Temple and Schur bounds for Mn₄ as a triangle with a dangling site

All 4 sites are Mn³⁺ (s = 2). H = Σ J Sᵢ·Sⱼ over 4 bonds (model values, cm⁻¹):
J = 20 on 3–4
J = 12 on 1–3, 2–3
J = 8 on 1–2
Bound E(S), the lowest energy of total spin S, and find the ground state's spin.

Bounds are rounded outwards (lower ones down, upper ones up), and the squared elements w and the terms of Schur's sum are rounded up. Errors and differences come from the printed numbers.

With S(…) summing spins, H is H₀ = 8 S₁·S₂ + 12 S(1,2,4)·S₃ plus V = 8 S₃·S₄. If S(1,2) and S(1,2,4) have spins a and b, H₀ has Kambe's levels ε = 4 a(a+1) − 6 b(b+1) + 6 S(S+1) − 84. Also 8 S₃·S₄ ≥ −8×2×(2 + 1) = −48.

By Weyl, a sector's nth level is at least its nth ε − 48; ρ is this bound for n = 2. Its first Kambe state has ⟨H⟩ = η ≥ E, where each bond of V adds J × projection factors × the dot product of the groups it joins. V's squared elements w to other states follow from 6j symbols, and only nonzero ones are listed. Temple gives E ≥ η − Σw/(ρ − η) if η < ρ. The Schur complement gives E ≥ L if L < ρ and Σ w/(ε − 48 − L) ≤ η − L.

S = 2, 16 multiplets: (a, b) = (2, 4) at ε = −144, (3, 4) at −120, (1, 3) at −112, (2, 3) at −96, …
  η = −144 + 8×(1/2)×(−10) = −184, and ρ = −168.
  To (2, 3) at −96: w = 8²×9/7 < 82.29
  Temple: E ≥ −184 − 82.29/16 ≥ −189.15.
  Schur: L = −185.97 works, as 82.29/41.97 ≤ 1.961 ≤ 1.97.

S = 3, 17 multiplets: (a, b) = (3, 5) at ε = −144, (4, 5) at −112, (2, 4) at −108, (3, 4) at −84, …
  η = −144 + 8×(2/5)×(−12) = −182.4, and ρ = −160.
  To (3, 4) at −84: w = 8²×44/25 = 112.64
  Temple: E ≥ −182.4 − 112.64/22.4 ≥ −187.43.
  Schur: L = −184.55 works, as 112.64/52.55 ≤ 2.144 ≤ 2.15.

S = 1, 12 multiplets: (a, b) = (1, 3) at ε = −136, (2, 3) at −120, (0, 2) at −108, (1, 2) at −100, …
  η = −136 + 8×(2/3)×(−8) = −536/3, between −178.667 and −178.666, and ρ = −168.
  To (1, 2) at −100: w = 8²×28/45 < 39.83
  Temple: E ≥ −178.667 − 39.83/10.666 ≥ −182.41.
  Schur: L = −179.92 works, as 39.83/31.92 ≤ 1.248 ≤ 1.253.

S = 4, 15 multiplets: (a, b) = (4, 6) at ε = −136, (3, 5) at −96, (4, 5) at −64, (2, 4) at −60, …
  η = −136 + 8×(1/3)×(−14) = −520/3, between −173.334 and −173.333, and ρ = −144.
  To (4, 5) at −64: w = 8²×208/99 < 134.5
  Temple: E ≥ −173.334 − 134.5/29.333 ≥ −177.92.
  Schur: L = −175.46 works, as 134.5/63.46 ≤ 2.12 ≤ 2.126.

Diagonalization certifies −185.30793 ≤ E(2) ≤ −185.30792. Errors from that upper end, relative to η − E ≈ −184 + 185.30792 = 1.30792, with Schur and Ritz keeping the lowest Kambe states exactly:
  Weyl: ≥ −192 (512%)
  Temple: ≥ −189.15 (294%)
  1 to 3 states: ≥ −185.97 (51%), ≤ −184 (100%)
  5 states: ≥ −185.329 (1.6%), ≤ −185.260 (3.7%)
  9 states: ≥ −185.30851 (0.045%), ≤ −185.3064 (0.12%)
Second-order perturbation theory, −184 − 82.29/48 ≈ −185.71, is too low by 31% of η − E.

For other spins Weyl gives E(0) ≥ −168 from (0, 2), E(5) ≥ −124 from (4, 6), E(6) ≥ −52 from (4, 6), and no less for the rest. So S = 2 is lowest, by between −184.55 + 185.30792 = 0.75792 and −182.4 + 185.30793 = 2.90793 cm⁻¹.